Lower bounds from smaller clusters, for p p p̄ p̄ μ⁻

Five point charges move in continuous three-dimensional space, with H = Σ pᵢ²/2mᵢ + Σᵢ<ⱼ qᵢqⱼ/rᵢⱼ and ħ = 1. Particles 1 to 5 are p, p, p̄, p̄, μ⁻, with charges +1, +1, −1, −1, −1 and masses 8.88, 8.88, 8.88, 8.88, 1 in muon masses, so that energies are in muonic hartree. Only Coulomb forces act, and nothing decays. E is the bottom of the spectrum, at zero total momentum, with identical particles symmetric in space. Labels such as 13 name groups of particles. Bound E by splitting H.

Bounds are rounded outwards (lower ones down, upper ones up). Gaps, and percentages of them, come from the printed numbers.

If H is split into pieces, E is at least the sum of their ground energies. An attraction −g/r with kinetic energy νk²/2, where the momentum k is conjugate to the separation, has the ground energy −g²/(2ν). An isolated pair has ν = 1/mᵢ + 1/mⱼ:
attracting pairs | g | ν | energy alone
13, 14, 23, 24 | 1 | 1/8.88 + 1/8.88 | −2.22
15, 25 | 1 | 1/8.88 + 1 | −0.4494

Drop the repulsions (12, 34, 35, 45) and divide each particle's kinetic energy equally among its attractions. Rounded down, the pairs get ν₁₃ = ν₁₄ = ν₂₃ = ν₂₄ = 0.09384; ν₁₅ = ν₂₅ = 0.5375, so E ≥ −½[4 × 1/0.09384 + 2 × 1/0.5375] ≥ −23.174. Better, particle 1 gives 0.5 to 13 and 0.5 to 14; 2 gives 0.5 to 23 and 0.5 to 24; 3 gives 0.5 to 13 and 0.5 to 23; 4 gives 0.5 to 14 and 0.5 to 24; 5 gives 0.5 to 15 and 0.5 to 25. Then ν₁₃ = ν₁₄ = ν₂₃ = ν₂₄ = 0.1126; ν₁₅ = ν₂₅ = 0.5, and E ≥ −½[4 × 1/0.1126 + 2 × 1/0.5] ≥ −19.762.

At zero total momentum p₁ can be eliminated, and any combination Σcₙpₙ with cⱼ − cᵢ = 1 (and c₁ = 0) is conjugate to the separation of i and j. A semidefinite program picks
k₁₃ = 0.583p₂ + p₃ + 0.413p₄ + 0.446p₅, ν₁₃ = 0.163
k₁₄ = 0.583p₂ + 0.413p₃ + p₄ + 0.446p₅, ν₁₄ = 0.163
k₁₅ = 0.052p₂ + 0.04p₃ + 0.04p₄ + p₅, ν₁₅ = 0.547
k₂₃ = −0.583p₂ + 0.417p₃ − 0.17p₄ − 0.138p₅, ν₂₃ = 0.163
k₂₄ = −0.583p₂ − 0.17p₃ + 0.417p₄ − 0.138p₅, ν₂₄ = 0.163
k₂₅ = −0.052p₂ − 0.012p₃ − 0.012p₄ + 0.948p₅, ν₂₅ = 0.547
To three decimals, Σνk² is 0.225p₂² + 0.225p₃² + 0.225p₄² + 1.11p₅² + 0.225p₂·p₃ + 0.225p₂·p₄ + 0.225p₂·p₅ + 0.225p₃·p₄ + 0.226p₃·p₅ + 0.226p₄·p₅, and twice the kinetic energy is 0.225p₂² + 0.225p₃² + 0.225p₄² + 1.113p₅² + 0.225p₂·p₃ + 0.225p₂·p₄ + 0.225p₂·p₅ + 0.225p₃·p₄ + 0.225p₃·p₅ + 0.225p₄·p₅. Unrounded, the latter minus the former is positive semidefinite. So E ≥ −½[4 × 1/0.163 + 2 × 1/0.547] ≥ −14.099.

A triple can also keep part of a repulsion. Each takes a positive part of the kinetic form, which fixes its three ν (rounded here, with their shares of the isolated values; the rest of each is spent in triples that lack that pair). Its energy is at least inf (hφ)/φ for its Hamiltonian h and any φ > 0 (Barta). Here log φ is a polynomial of 255 terms in compactified distances, and Bernstein expansions verify the infimum. With optimized shares:
134 (and likewise 234): potential −0.42/r₁₃ − 0.42/r₁₄ + 0.5/r₃₄, with ν₁₃ = 0.08854 (39%), ν₁₄ = 0.08854 (39%), ν₃₄ = 0.00316 (1.4%). Its pair 13 alone would have −0.9962, and the triple is above −1.0023.
135 (and likewise 145, 235, 245): potential −0.16/r₁₃ − 0.5/r₁₅ + 0.5/r₃₅, with ν₁₃ = 0.03334 (15%), ν₁₅ = 0.32562 (29%), ν₃₅ = 0.15057 (14%). Its pair 13 alone would have −0.3839, and the triple is above −0.3903.
123 (and likewise 124): potential −0.42/r₁₃ − 0.42/r₂₃ + 0.5/r₁₂, with ν₁₃ = 0.08981 (40%), ν₂₃ = 0.08981 (40%), ν₁₂ = 0.00321 (1.4%). Its pair 13 alone would have −0.9821, and the triple is above −0.9886.
No attraction goes to 125. So E ≥ −2 × 1.0023 − 4 × 0.3903 − 2 × 0.9886 ≥ −5.543.

From above, the separately calculated fragments 1234 + 5 give E ≤ −4.582, which 300 correlated Gaussians don't improve. Relative to that energy:
pieces | E ≥ | gap | seconds
pairs, equal shares | −23.174 | 406% | –
pairs, tuned shares | −19.762 | 331% | –
pairs, mixed momenta | −14.099 | 208% | 0.02
triples | −5.543 | 21% | 69
Thus −5.543 ≤ E ≤ −4.582, from the row for triples. Triples close 90% of the gap that pairs leave.

The rest is uncertified. The triples' own trial energies add up to −5.492, so up to about 5.3% of their gap comes from bounding them, and the rest from the splitting. With the repulsions dropped, the best triples would give about −13.7. The last column is the loss, relative to |E|, of the best splitting without that triple and its copies.
triple | loss without it
134 (×2) | 54%
135 (×4) | 27%
123 (×2) | 55%